Two coupled potential curves

(a) A particle on the line with two internal states has H = −d²/dx² + [[V₁, C], [C, V₂]] (ħ²/2m = 1), with V₁ = 4x², V₂ = 4x² − 4x and C = 3. Enclose its lowest energy E₀.
(b) As in (a), with V₂ = 4x² − 6x.

Bounds are rounded outwards (lower ones down, upper ones up). Gaps and percentages come from the rounded numbers as printed.

(a) Each channel obeys −d²/dx² ≥ W′ − W² with a W of its own. So with Uᵢ = Vᵢ + Wᵢ′ − Wᵢ², H ≥ E if U₁ > E and (U₁ − E)(U₂ − E) ≥ C² everywhere.

The uncoupled oscillators' W₁ = 2x and W₂ = 2x − 1 give the constants 2 and 1, so E₀ ≥ 3/2 − √((1/2)² + 9) = 3/2 − √37/2 > −1.542.

Take W₁ = 19x/10 − 2/5 and W₂ = 19x/10 − 7/10, and E = −29/20. Then
  U₁ − E = 39x²/100 + 38x/25 + 319/100 = (39/100)(x + 76/39)² + 1333/780
  U₂ − E = 39x²/100 − 67x/50 + 143/50
  (U₁ − E)(U₂ − E) − C² = 1521x⁴/10000 + 351x³/5000 + 3227x²/10000 + 363x/5000 + 617/5000 = (1521/10000)x²(x + 3/13)² + (1573/5000)(x + 3/26)² + 6199/52000
so E₀ ≥ −29/20 = −1.45.

Upper bound. Put exp(−a(x − bᵢ)²/2) in channel i, with overlap exp(−a(b₁ − b₂)²/4). For a = 2, b₁ = 3/16 and b₂ = 3/8, the channels' energies are 1 + 1 + 9/64 = 137/64 and 1 + 1 − 15/16 = 17/16, and their coupling is 3e^(−9/512). So E₀ ≤ 205/128 − √((69/128)² + 9e^(−9/256)) < −1.395.

So −1.450 ≤ E₀ ≤ −1.395, a gap of 2.9% of the height above the lower adiabatic curve's minimum (1.90). Numerically (uncertified) E₀ ≈ −1.3964. On the same scale the lower bounds −1.542 and −1.450 miss it by 7.7% and 2.8%, and the upper by 0.074%.

(b) The uncoupled oscillators' W₁ = 2x and W₂ = 2x − 3/2 give the constants 2 and −1/4, so E₀ ≥ 7/8 − √((9/8)² + 9) = 7/8 − 3√73/8 > −2.330.

Take W₁ = W₂ = 8x/5 − 9/10, and E = −23/10. Then
  U₁ − E = 36x²/25 + 72x/25 + 309/100 = (36/25)(x + 1)² + 33/20
  U₂ − E = 36x²/25 − 78x/25 + 309/100
  (U₁ − E)(U₂ − E) − C² = 1296x⁴/625 − 216x³/625 − 54x²/625 − 927x/1250 + 5481/10000 = (1296/625)(x² − x/12 − 1/4)² + (117/125)(x − 23/52)² + 153/650
so E₀ ≥ −23/10 = −2.3.

For a = 11/6, b₁ = 1/3 and b₂ = 2/3, the channels' energies are 11/12 + 12/11 + 4/9 = 971/396 and 11/12 + 12/11 − 20/9 = −85/396, and their coupling is 3e^(−11/216). So E₀ ≤ 443/396 − √((4/3)² + 9e^(−11/108)) < −2.028.

So −2.300 ≤ E₀ ≤ −2.028, a gap of 15% of the height above the lower adiabatic curve's minimum (1.83). Numerically (uncertified) E₀ ≈ −2.0373. On the same scale the lower bounds −2.330 and −2.300 miss it by 16% and 14%, and the upper by 0.51%.